Weighted clusters for the spin-1 bilinear-biquadratic model on the rhombus-decorated trellis lattice, J = (1, 1, 1), b = −2

Spins 1 sit on the infinite trellis lattice with every bond replaced by two paths of two bonds. Its 2D cell has twelve sites (A1, A2, B1 to B4, C1 to C4, D1, D2), and B1(1,0) is B1 shifted by (1,0) cells. Each cell's 20 bonds form three symmetry classes:
class 1, J₁ = 1: A1–B1, A1–B1(1,0), A1–B2, A1–B2(−1,0), A2–B3, A2–B3(1,0), A2–B4, A2–B4(1,0) (making one-dimensional strands)
class 2, J₂ = 1: A1–C1, A1–C2, A1–C3, A1–C4(1,0), A2–C1(−1,0), A2–C2, A2–C3, A2–C4 (making one-dimensional strands)
class 3, J₃ = 1: A1–D1(0,1), A1–D2(0,1), A2–D1, A2–D2 (making squares)
H = Σ J [Sᵢ·Sⱼ + b (Sᵢ·Sⱼ)²] counts each bond once, with b = −2 and ħ = 1. Bound the ground-state energy per site, e.

Bounds are rounded outwards (lower ones down, upper ones up). Gaps and percentages come from the printed numbers.

Let c₁, c₂, c₃ be the means of ⟨S·S⟩ over each class and q₁, q₂, q₃ those of ⟨(S·S)²⟩ over each class. Then e = (2/3)c₁ + (2/3)c₂ + (1/3)c₃ − (4/3)q₁ − (4/3)q₂ − (2/3)q₃. One bond has S·S = −2, −1, 1 at total spin 0, 1, 2, with levels −10, −3, −1. Term by term, e ≥ −(5/3) × 10 > −16.6667.

Any state bounds e from above. These repeat a unit along the given cell vectors, perhaps with commuting or disjoint gates on top, so that interval arithmetic can evaluate them on the infinite lattice.
optimized unit | repeated by | e ≤
twelve unentangled spins | (1,0) (0,1) | −8.3333
two 10-site and four 1-site clusters | (2,0) (1,−1) | −8.6798
two 10-site and four 1-site clusters joined by four 3-site gates | (1,0) (1,−2) | −8.8065

For Anderson's cluster bound, spread one cell's total couplings, 8 for c₁, 8 for c₂, 4 for c₃, −16 for q₁, −16 for q₂ and −8 for q₃, over the matching terms in a cluster, to make an operator W. Averaged over its symmetry copies, ⟨W⟩ = 12e in the ground state, so e ≥ λ/12 for its lowest eigenvalue λ. The weights can be tuned, and other terms added with weights that cancel over equivalent places, since neither changes that average. These are five of 27 clusters tried with tuned weights, each the best trade-off of bound and simplicity in its size range, except IV, picked as a weaker contrast:
I, a class-1 bond with three of its ten neighbours: A1, B1, C2, D2(0,1), B2(−1,0)
II, a class-3 bond with four of its ten neighbours: A1, D1(0,1), B2, B2(−1,0), C3, C4(1,0)
III, a class-3 bond with six of its ten neighbours: A1, D1(0,1), B2, B2(−1,0), C3, C4(1,0), C1, C2
IV, a hexagon with two of its 21 neighbours: A1, B1, A1(−1,0), C1(−1,0), A2, C2, D2(0,1), D2(−1,1)
V, a class-3 bond with six of its ten neighbours and two further sites: A1, D1(0,1), B2, B2(−1,0), C3, C4(1,0), B1, B1(1,0), A1(1,0), A1(−1,0)

The table has certified lower bounds on e, with the number of free weights in brackets. The gap is from a row's best bound to the best trial state's energy, relative to 4.3621, that state's depth below the infinite-temperature energy −40/9.
cluster | sites | bonds by class | equal weights | tuned weights | added pair terms | added four-site terms | gap | seconds
I | 5 | 2+1+1 | −10.5220 | −10.5220 (2) | none free | none free | 39% | <0.1
II | 6 | 2+2+1 | −9.7607 | none free | none free | none free | 22% | <0.1
III | 8 | 2+4+1 | −9.4897 | −9.4897 (2) | −9.4897 (4) | −9.4897 (7) | 16% | 0.4
IV | 8 | 2+4+2 | −10.8069 | −10.6462 (2) | none free | none free | 42% | 0.7
V | 10 | 8+2+1 | −10.1892 | −9.4896 (6) | −9.4896 (10) | not run | 16% | 33
On V, tuned weights close 51% of the gap from −10.1892 and added pair terms none. The 6 sites of II beat the 8 of IV by 0.8855.

Number the sites of III from 1 to 8. Equal weights put 4 for c₁ on 1–3, 1–4; 2 for c₂ on 1–5, 1–6, 1–7, 1–8; 4 for c₃ on 1–2; −8 for q₁ on 1–3, 1–4; −4 for q₂ on 1–5, 1–6, 1–7, 1–8; −8 for q₃ on 1–2. For total Sᶻ = 4, 5, 6, 7, 8, W's lowest levels are −113.8759, −113.8759, −113.8759, −43.2470, −20.0000, and no other sector goes below the least of them. Interval Cholesky factorization proves W ≥ −113.8759, so e ≥ −9.4897.

The best lower bound is the table's entry for V with tuned weights, whose certificate isn't printed. So −9.4896 ≤ e ≤ −8.8065, which is 0.4732 to 1.1563 below the unentangled state's −8.3333.
uncertified mean | optimum of cluster V | best trial state | difference × coefficient in e
c₁ | −0.9272 | −1.0269 | −0.0665
c₂ | −1.1909 | −1.0591 | 0.0879
c₃ | −1.1909 | −0.9915 | 0.0665
q₁ | 2.0608 | 2.1160 | −0.0736
q₂ | 2.4664 | 2.1669 | 0.3993
q₃ | 2.4664 | 2.0623 | 0.2694
The last column adds up to 0.6830, which differs from cluster V's gap of 0.6831 owing to rounding.

Retuning cluster III, without added terms, at other values of b gives these bounds, beside some of its uncertified means:
b | e ≥ | q₁ | q₂ | q₃
−3.5 | −15.2702 | 2.49 | 2.06 | 2.49
−3 | −13.3400 | 2.49 | 2.06 | 2.49
−2.5 | −11.4127 | 2.48 | 2.06 | 2.48
−1.5 | −7.5732 | 2.45 | 2.06 | 2.45
−1 | −5.6675 | 2.42 | 2.06 | 2.42
0 | −1.9331 | 2.27 | 2.04 | 2.27
Used as a trial state at another b, the original ground state has energy e + ((2/3)q₁ + (2/3)q₂ + (1/3)q₃)(b + 2), which can't be below that row's bound. Since e ≤ −8.8065, b = 0 gives (2/3)q₁ + (2/3)q₂ + (1/3)q₃ ≥ (−1.9331 + 8.8065)/2 ≥ 3.436 and b = −3.5 gives (2/3)q₁ + (2/3)q₂ + (1/3)q₃ ≤ (−15.2702 + 8.8065)/(−1.5) ≤ 4.310.